A particle in a wavy disc with the harmonics 5 and 6

A hard wall follows (1.5ρ cos t, ρ sin t), with ρ = 1 + 0.1 cos 5t − 0.05 cos 6t. Bound the lowest eigenvalue λ of the continuum −∇² inside.

Bounds, including those on the sums u and v, are rounded outwards (lower ones down, upper ones up). Percentages come from the printed bounds.

The area is 1.509375π, so Faber–Krahn gives λ ≥ 3.831. In polar coordinates, these two sums solve −∇²ψ = k²ψ exactly, for k = 2.02 and 2.16:

u = J₀(2.02r) + 0.04 J₁(2.02r) cos θ + 0.52 J₂(2.02r) cos 2θ − 0.53 J₃(2.02r) cos 3θ + 0.96 J₄(2.02r) cos 4θ + 5.8 J₅(2.02r) cos 5θ − 14 J₆(2.02r) cos 6θ
v = J₀(2.16r) + 0.18 J₁(2.16r) cos θ + 0.42 J₂(2.16r) cos 2θ − 0.37 J₃(2.16r) cos 3θ + 0.83 J₄(2.16r) cos 4θ + 3.4 J₅(2.16r) cos 5θ − 6.1 J₆(2.16r) cos 6θ

Along the part of the wall that symmetry doesn't repeat, with each term rounded to three decimals and left out if that gives zero:

t | r, θ | u on the wall | v on the wall
0° | 1.575, 0.0° | −0.315 + 0.011 + 0.252 − 0.180 + 0.151 + 0.319 − 0.218 = 0.020 | −0.365 + 0.032 + 0.197 − 0.138 + 0.157 + 0.245 − 0.134 = −0.006
15° | 1.510, 10.1° | −0.277 + 0.013 + 0.237 − 0.145 + 0.101 + 0.170 − 0.085 = 0.014 | −0.335 + 0.042 + 0.189 − 0.113 + 0.106 + 0.131 − 0.053 = −0.033
30° | 1.341, 21.1° | −0.146 + 0.016 + 0.181 − 0.061 + 0.009 − 0.042 + 0.054 = 0.011 | −0.223 + 0.063 + 0.151 − 0.049 + 0.010 − 0.033 + 0.034 = −0.047
45° | 1.185, 33.7° | 0.006 + 0.017 + 0.086 + 0.020 − 0.043 − 0.091 + 0.043 = 0.038 | −0.077 + 0.072 + 0.073 + 0.016 − 0.047 − 0.072 + 0.027 = −0.008
60° | 1.146, 49.1° | 0.048 + 0.014 − 0.031 + 0.081 − 0.052 − 0.033 − 0.016 = 0.011 | −0.036 + 0.059 − 0.027 + 0.066 − 0.057 − 0.026 − 0.010 = −0.031
75° | 1.142, 68.1° | 0.052 + 0.008 − 0.156 + 0.087 + 0.002 + 0.074 − 0.025 = 0.042 | −0.031 + 0.034 − 0.134 + 0.071 + 0.002 + 0.059 − 0.016 = −0.015
90° | 1.050, 90.0° | 0.155 − 0.197 + 0.040 + 0.024 = 0.022 | 0.073 − 0.171 + 0.044 + 0.015 = −0.039
105° | 0.940, 111.9° | 0.282 − 0.009 − 0.124 − 0.055 + 0.001 − 0.030 − 0.008 = 0.057 | 0.206 − 0.039 − 0.109 − 0.045 + 0.001 − 0.024 − 0.005 = −0.015
120° | 1.031, 130.9° | 0.176 − 0.015 − 0.028 − 0.064 − 0.036 + 0.020 − 0.009 = 0.044 | 0.095 − 0.065 − 0.024 − 0.052 − 0.040 + 0.016 − 0.006 = −0.076
135° | 1.365, 146.3° | −0.167 − 0.014 + 0.095 − 0.027 − 0.069 + 0.170 + 0.094 = 0.082 | −0.242 − 0.054 + 0.078 − 0.021 − 0.073 + 0.133 + 0.059 = −0.120
150° | 1.582, 158.9° | −0.319 − 0.010 + 0.187 + 0.082 + 0.015 + 0.085 + 0.132 = 0.172 | −0.367 − 0.029 + 0.146 + 0.063 + 0.016 + 0.066 + 0.081 = −0.024
165° | 1.434, 169.9° | −0.223 − 0.015 + 0.236 + 0.133 + 0.087 − 0.136 − 0.065 = 0.017 | −0.291 − 0.054 + 0.192 + 0.104 + 0.092 − 0.106 − 0.040 = −0.103
180° | 1.275, 180.0° | −0.085 − 0.019 + 0.237 + 0.122 + 0.078 − 0.129 − 0.070 = 0.134 | −0.166 − 0.076 + 0.199 + 0.098 + 0.084 − 0.101 − 0.044 = −0.006

A fine grid with a bound on the second derivative proves u ≥ 0.0069 and v ≤ −0.0051 on the whole wall. As v(0) = 1, a nodal domain of v lies inside, so λ ≤ 2.16² = 4.6656. If u were negative somewhere inside, that nodal domain would have the level 2.02², and so by Faber–Krahn an area of at least 1.417π. For r ≤ 0.35, |Jₘ(x)| ≤ (x/2)ᵐ/m! gives u ≥ J₀(0.707) − 0.052 > 0. The remaining area 1.386875π is too small. So u is positive, and by Barta λ ≥ 2.02² = 4.0804. Linear programs for the coefficients, which must leave a margin for the gaps in the grid, give:

highest order | lower | upper | gap/upper | time
0 | 2.30 | 6.61 | 65% | 0.2 s
1 | 2.31 | 5.62 | 59% | 0.3 s
2 | 3.36 | 5.21 | 36% | 0.4 s
4 | 3.54 | 4.95 | 28% | 0.6 s
7 | 4.14 | 4.59 | 9.8% | 0.7 s
11 | 4.26 | 4.48 | 4.9% | 1.1 s
17 | 4.30 | 4.44 | 3.2% | 1.6 s

The best lower bound, 4.30, beats Faber–Krahn by 12%.